Ising model on the hyperoctagon lattice, with J₁, J₂ and h

The infinite hyperoctagon lattice has sites (1,0,−1), (0,0,0), (−1,1,0), (0,−1,1), repeated with periods (2,2,2), (2,−2,2) and (−2,2,2), with metric R² = x² + y² + z². Each site has a spin σ = ±1, and H = Σ J σᵢσⱼ − Σ h σᵢ, counting each pair once, with couplings labelled by symmetry class.

class | R² | example | pairs per site
1 | 2 | (0,0,0) to (−1,1,0) | 3/2
2 | 6 | (2,1,−1) to (0,0,0) | 3

Bound the ground-state energy per site, E₀, for (J₁, J₂, h) = (4, 4, 9), (−6, 5, 5), (3, 1, 1) and (3, 1, 3).

With spatial averages M = ⟨σ⟩ and C = ⟨σᵢσⱼ⟩, the energy per site is E = (3/2)J₁C₁ + 3J₂C₂ − hM. An inequality that holds in every state of a small cluster can be averaged over all the cluster's symmetry images. That makes it a linear constraint on these moments in any configuration, periodic or not. Below, a, b, c, … are the values on a cluster's sites, in order, and brackets give the classes of their pairs. Each step adds a constraint that the last optimum violates, and minimizes E again. The steps were picked from a wider search, with the final certificate known.

For (4, 4, 9), E = −9M + 6C₁ + 12C₂. Term by term, E ≥ −27 at the moments (M, C₁, C₂) = (1, −1, −1).
On the pair a (2,1,−1), b (0,0,0) [in class 2], L₁ = ⟨(1−a)(1−b)⟩ = 1 − 2M + C₂ ≥ 0. It was −2 at the last optimum; now linear programming gives E ≥ −18 at (0, −1, −1).
On the triangle a (1,0,−1), b (0,0,0), c (−1,1,0) [ab, bc in class 1; ac in 2], ⟨(a+b+c)²⟩ = 3 + 4C₁ + 2C₂ ≥ 1, as the sum is odd, so L₂ = 1 + 2C₁ + C₂ ≥ 0. It was −2; now E ≥ −12 at (0, 0, −1).
On (1,0,−1), (−1,1,0), (0,−1,1) [all pairs in class 2], (a+b+c)² ≥ 1 gives L₃ = 1 + 3C₂ ≥ 0. It was −2; now E ≥ −9 at (1/3, −1/3, −1/3).
On the centred triangle a (1,0,−1), b (0,0,0), c (−1,1,0), d (0,−1,1) [ab, bc, bd in 1; ac, ad, cd in 2], ⟨(a+b+c+d−1)²⟩ = 5 − 8M + 6C₁ + 6C₂ ≥ 1, so L₄ = 2 − 4M + 3C₁ + 3C₂ ≥ 0. It was −4/3; now E ≥ −19/3 at (1/3, 1/9, −1/3).
The certificate is E + 19/3 = (1/2)L₁ + (11/6)L₃ + 2L₄, in which no term is negative. From above, a search of periodic cells suggests σ = −1 only where z ≡ 0 mod 3 (12-site cell). Per cell 8 of 18 and 24 of 36 pairs are antiparallel, which matches the optimum, so E₀ = −19/3.
Relative to the ordering energy (a uniformly random configuration’s energy minus this one’s), 19/3, the gap went 326%, 184%, 89%, 42%, 0, and dropping one constraint reopens it to 11% (L₁), 58% (L₃) or 42% (L₄). For general couplings the multipliers are (h − 2J₁)/2 on L₁, (6J₂ − J₁ − h)/6 on L₃ and J₁/2 on L₄. Varying J₂ alone, the proof holds for J₂ ≥ 13/6. Below 13/6 the structure is beaten by σ = −1 only where x + y ≡ 3 mod 4 (4-site cell), with moments (1/2, 0, 0).

For (−6, 5, 5), E = −5M − 9C₁ + 15C₂. With L₁ to L₄, E ≥ −47/3 at (1/3, 1, −1/3).
On the sites of L₂, (a−b+c)² ≥ 1 gives L₅ = 1 − 2C₁ + C₂ ≥ 0. It was −4/3; now E ≥ −29/3 at (1/3, 1/3, −1/3).
On the sites of L₄, ⟨(a−b+c+d−1)²⟩ = 5 − 4M − 6C₁ + 6C₂ ≥ 1, so L₆ = 2 − 2M − 3C₁ + 3C₂ ≥ 0. It was −2/3; now E ≥ −8 at (0, 1/3, −1/3).
The certificate is E + 8 = (9/4)L₃ + (3/4)L₅ + (5/2)L₆. Take σ = −1 only where y ≡ 0, 1 mod 4 (8-site cell). Per cell 4 of 12 and 16 of 24 pairs are antiparallel, which matches the optimum, so E₀ = −8.
Relative to the ordering energy, 8, the gap went 96%, 21%, 0, and dropping one constraint reopens it to 56% (L₃), 13% (L₅) or 21% (L₆). The simpler choice of σ = −1 only where x + y ≡ 3 mod 4 (4-site cell) has moments (1/2, 0, 0), so the certificate's nonzero terms are L₃ = 1, L₅ = 1 and L₆ = 1, and it lies (9/4)·1 + (3/4)·1 + (5/2)·1 = 11/2 above the lower bound.

For (3, 1, 1), E = −M + (9/2)C₁ + 3C₂. With L₁ to L₆, E ≥ −5/2 at (0, −1/3, −1/3).
The certificate is E + 5/2 = (15/8)L₂ + (1/8)L₃ + (1/4)L₄. Take σ = −1 only where y ≡ 1 mod 2 (4-site cell). Per cell 4 of 6 and 8 of 12 pairs are antiparallel, which matches the optimum, so E₀ = −5/2.
Relative to the ordering energy, 5/2, dropping one constraint reopens the gap to 100% (L₂), 8.0% (L₃) or 13% (L₄). As C₁ = −1/3 + (1/2)L₂ − (1/6)L₃, any configuration within ε of E₀ has −1/3 − (4/3)ε ≤ C₁ ≤ −1/3 + (4/15)ε.

For (3, 1, 3), E = −3M + (9/2)C₁ + 3C₂. With L₁ to L₆, E ≥ −3 at (1/2, −1, 1).
On (0,0,0), (−1,1,0) [in class 1], L₇ = ⟨(1−a)(1−b)⟩ = 1 − 2M + C₁ ≥ 0. It was −1; now E ≥ −27/10 at (1/5, −3/5, 1/5).
On a cluster of 18 sites, optimized weights (not listed), checked on all 2¹⁸ states, give L₈ = 35 − 38M + 57C₁ + 30C₂ ≥ 0. It was −4/5; now E ≥ −91/34 at (3/17, −29/51, 7/51).
The certificate is E + 91/34 = (12/17)L₂ + (8/17)L₄ + (1/34)L₈. Take σ = −1 only at (1,0,−5), (0,−1,−3), (1,−1,−2), (2,2,−2), (−2,1,−1), (−4,0,0), (0,0,0), (3,1,0), (−1,5,0), (3,5,0), (−1,2,1), (4,3,1), (1,−1,2), (1,3,2), (−3,0,3), (5,0,3), (2,1,3), (2,5,3), (0,3,5), (0,0,8), with periods (4,4,−4), (−4,4,4), (6,−2,6) (48-site cell). Per cell 58 of 72 and 56 of 144 pairs are antiparallel, and the moments are (1/6, −11/18, 2/9), so −91/34 ≤ E₀ ≤ −31/12. The gap, (8/17)·(1/6) + (1/34)·(1/2) = 19/204, comes from L₄ = 1/6 and L₈ = 1/2. The search did not close it.
Relative to the ordering energy, 31/12, the gap went 16%, 4.5%, 3.6%, and dropping one constraint widens it to 15% (L₂), 15% (L₄) or 4.5% (L₈). The simpler choice of σ = −1 only where 5x + 2y − z ≡ 0, 1, 8, 10 mod 12 (12-site cell) has moments (1/6, −2/3, 1/3), so the certificate's nonzero terms are L₄ = 1/3 and L₈ = 2/3, and it lies (8/17)·(1/3) + (1/34)·(2/3) = 3/17 above the lower bound.

The searches whose results were kept took 2 s.